Making a bootstrap see the offset charge of a Cooper-pair box with Josephson energy −cos φ + 0.5 cos 2φ

An island has H = 4(n − g)² + V in units of e²/2C, with V = −cos φ + 0.5 cos 2φ and offset charge g = 0.5. The phase has period 2π, and n = −i d/dφ counts Cooper pairs, with no cut-off. Bound the ground energy E₀.

Bounds, including those on the charging energy, ε and the shift, are rounded outwards (lower ones down, upper ones up). Gaps and percentages come from the printed numbers.

The charging energy is 4n² − 4n + 1. With u = exp(iφ), n − g has the same commutators as n, so squares alone can't prove more than the ground energy at g = 0. But charges are integers, which makes P = n(n − 1) nonnegative.

Subtracting
  3.5n(n − 1)
leaves the charging energy 0.5n² − 0.5n + 1, which is at least 0.875 for all real n. Its offset can only raise the energy, so E₀ ≥ 0.875 + min ε, where ε is the local energy of any exp F under 0.5n² + V. Take
  F = 0.78 cos φ − 0.17 cos 2φ
  ∂F = −0.78 sin φ + 0.34 sin 2φ
  ε = −0.181 − 0.4774 cos φ + 0.3121 cos 2φ − 0.1326 cos 3φ + 0.0289 cos 4φ
A sum of squares proves ε ≥ −0.47, so E₀ ≥ 0.405. On the charge states −1, 0, 1, 2,
  H = [9, −0.5, 0.25, 0; −0.5, 1, −0.5, 0.25; 0.25, −0.5, 1, −0.5; 0, 0.25, −0.5, 9],
and the vector (0.03, 1, 1, 0.03) gives E₀ ≤ 0.4927.

Level L imposes ⟨O†O⟩ ≥ 0 on products of up to L of V's exponentials, or up to L − 1 and one charge, and ⟨O†PO⟩ ≥ 0 on products of up to L − 1. The duals are checked exactly. The gap is the distance to the best upper bound, relative to the shift E₀(g) − E₀(0) ≈ 0.610.

L | free moments | lower bound without P | with P | gap | seconds
1 | 8 | −0.170 | 0.419 | 0.12 | 0.02
2 | 20 | −0.119205 | 0.490316 | 1.2×10⁻⁴ | 0.03
3 | 32 | −0.11913217 | 0.49039043 | 4.9×10⁻⁸ | 0.07

A trial state with |n| ≤ 30 gives E₀ ≤ 0.49039046. At g = 0, the last bound without P and a similar trial state put E₀(0) in [−0.11913217, −0.11913210], so the shift lies in [0.60952253, 0.60952263].

kept at level 2 (selected cases) | lower bound | part of the full gain
no P | −0.1193 | 0%
only ⟨P⟩ ≥ 0 | 0.4430 | 92.2%
everything | 0.4903 | 100%

The last optimum without P has ⟨n⟩ = g and ⟨n(n − 1)⟩ = −0.22, which no integer charge allows.

As the offset varies:

g | E₀, from level 2 and a trial state
0.1 | [−0.08358, −0.08341]
0.2 | [0.02141, 0.02167]
0.3 | [0.18672, 0.18718]
0.4 | [0.38085, 0.38137]